Barta bounds for the even (1,0) level of charges 2 and −1 in a plane at R = 1.5

An electron in ℝ² has H = −½Δ − 2/r_A + 1/r_B in atomic units, with A and B fixed 1.5 apart. With ξ = (r_A+r_B)/1.5 and η = (r_B−r_A)/1.5, the even (1,0) state is f(ξ)g(η), where f has one node and g has no node. We enclose its energy E without any integral.

Bounds are rounded outwards (lower ones down, upper ones up). Gaps come from the printed bounds.

For E = −(8/9)p², 2r_Ar_B(H−E) acts on fg as the sum of
X = −(ξ²−1)∂² − ξ∂ + p²(ξ²−1) − 1.5ξ and Y = −(1−η²)∂² + η∂ + p²(1−η²) − 4.5η.
X's second eigenvalue α and Y's lowest β grow with p and cancel at this level, so α + β ≥ 0 at some p proves E ≥ −(8/9)p². Barta's inequality, applied between the nodes, keeps them within the ranges of Xf/f and Yg/g for trial functions with the right numbers of nodes. These ratios have poles unless Xf and Yg vanish at the nodes.

From below, take p = 0.769, t = (ξ−1)/(ξ+1) in [0,1), and f = (ξ+1)^(0.476) e^(−0.769ξ)h(t). Then Xf/f has the term (1.538×0.976 − 1.5)ξ ≥ 0.001088, and the rest is −0.9701 + 0.0114t − [t(1−t)²h″ + (0.5 − 4.124t + 0.548t²)h′]/h. Put h = (t−0.1272)exp(∫v dt) with v = ℓ + (t−0.1272)(0.021 + 0.019t), where ℓ ≈ 0.0810 has the least degree that makes Xf vanish at 0.1272. That makes the rest
2.9215 + 0.0142t − 0.0834t² + 0.1559t³ − 0.0834t⁴ − 0.0023t⁵ + (2×10⁻⁵)t⁶ − 0.0004t⁷,
whose turning and end values are 2.9215 at t = 0, 2.9223 at 0.12, 2.9217 at 0.38, 2.9245 at 0.84 and 2.9223 at 1. Adding the ξ term's 0.001088, α ≥ 2.922.
Put g = exp(∫v dη) with v = 2.065 − 0.755η + 0.36η² − 0.089η³. Then Yg/g = 0.5914 − 4.5η − 0.5914η² − (1−η²)(3.5092 − 2.3982η + 1.7898η² − 0.9112η³ + 0.2640η⁴ − 0.0641η⁵ + 0.0079η⁶) + η(2.065 − 0.755η + 0.36η² − 0.089η³)
= −2.9179 − 0.0369η + 0.3730η² − 1.1270η³ + 1.4368η⁴ − 0.8471η⁵ + 0.2561η⁶ − 0.0641η⁷ + 0.0079η⁸,
whose turning and end values are 1.2310 at η = −1, −2.9190 at 0.07, −2.9158 at 0.35, −2.9197 at 0.76, −2.9188 at 0.96 and −2.9190 at 1. So β ≥ −2.920, α + β ≥ 0.002, and E ≥ −(8/9)(0.769)² ≥ −0.5257. Here and below, coefficients are shown rounded, but each step and value uses the exact ones.

From above, take p = 0.76, and f = (ξ+1)^(0.48) e^(−0.76ξ)h(t). Then Xf/f has the term (1.52×0.98 − 1.5)ξ ≤ −0.0104, and the rest is −0.970 + 0.01t − [t(1−t)²h″ + (0.5 − 4.08t + 0.54t²)h′]/h. Put h = (t−0.129)exp(∫v dt) with v = ℓ + (t−0.129)(0.02 + 0.01t), where ℓ ≈ 0.089 has the least degree that makes Xf vanish at 0.129. That makes the rest
2.863 + 0.076t − 0.063t² + 0.049t³ − 0.045t⁴ − 0.001t⁵ − 0.0002t⁶ − 0.0001t⁷,
whose turning and end values are 2.863 at t = 0, 2.892 at 0.68 and 2.879 at 1. Adding the ξ term's −0.0104, α ≤ 2.89.
Put g = exp(∫v dη) with v = 2.54 − 2.17η + 1.96η² − 0.73η³. Then Yg/g = 0.578 − 4.5η − 0.578η² − (1−η²)(4.282 − 7.104η + 12.476η² − 12.215η³ + 7.010η⁴ − 2.862η⁵ + 0.533η⁶) + η(2.54 − 2.17η + 1.96η² − 0.73η³)
= −3.704 + 5.144η − 10.942η² + 7.071η³ + 4.736η⁴ − 9.353η⁵ + 6.477η⁶ − 2.862η⁷ + 0.533η⁸,
whose turning and end values are −2.900 at η = −1, −11.417 at −0.73, −2.895 at 0.44, −2.917 at 0.69, −2.893 at 0.94 and −2.900 at 1. So β ≤ −2.89, α + β ≤ 0, and E ≤ −(8/9)(0.76)² ≤ −0.513.

At p = 0.769, α's floor 2.922 becomes 2.22 with the node 0.1272 at 0.1172, 2.54 with the node 0.1272 at 0.1372, 2.86 without the coefficient 0.021 and 2.87 without the coefficient 0.019. At p = 0.769, β's floor −2.920 becomes −4.99 without the coefficient 2.065, −4.44 without the coefficient −0.755, −3.28 without the coefficient 0.36 and −3.02 without the coefficient −0.089. Without (ξ+1)^(0.476), Xf/f would fall like −0.731ξ and give no bound.

Tuning p, the nodes and the polynomials in the two exponents, of the listed degrees in t and η, gives these bounds on E. It starts from a fit to the finite-difference results below. The slack is how far the floors lie under α and β at the true p.
degrees | lower | upper | gap/(−E) | slack under α, β | time
1, 0 | −0.901 | none | – | 0.04, 2 | 0.1 s
1, 1 | −0.549 | −0.172 | 72% | 0.04, 0.09 | 90 ms
2, 2 | −0.529 | −0.439 | 17% | 0.004, 0.02 | 0.1 s
2, 3 | −0.527 | −0.506 | 4.0% | 0.004, 0.005 | 80 ms
3, 4 | −0.5249 | −0.5197 | 0.99% | 0.0003, 0.002 | 0.1 s
4, 6 | −0.52457 | −0.52388 | 0.13% | 4×10⁻⁵, 0.0005 | 0.1 s
5, 8 | −0.52451 | −0.52436 | 0.029% | 5×10⁻⁶, 0.0002 | 0.2 s

Finite differences, uncertified, give E ≈ −0.524474 and α = −β ≈ 2.918, with f vanishing at t ≈ 0.127. At degree 4, the best Yg/g touches its floor at 0.07 (weight 0.05), 0.77 (weight 0.48) and 1.00 (weight 0.47), the weights being the Lagrange multipliers of the search for the highest floor. As a distribution these have ⟨η⟩ = 0.84 and ⟨η²⟩ = 0.75, against the true 0.84 and 0.76.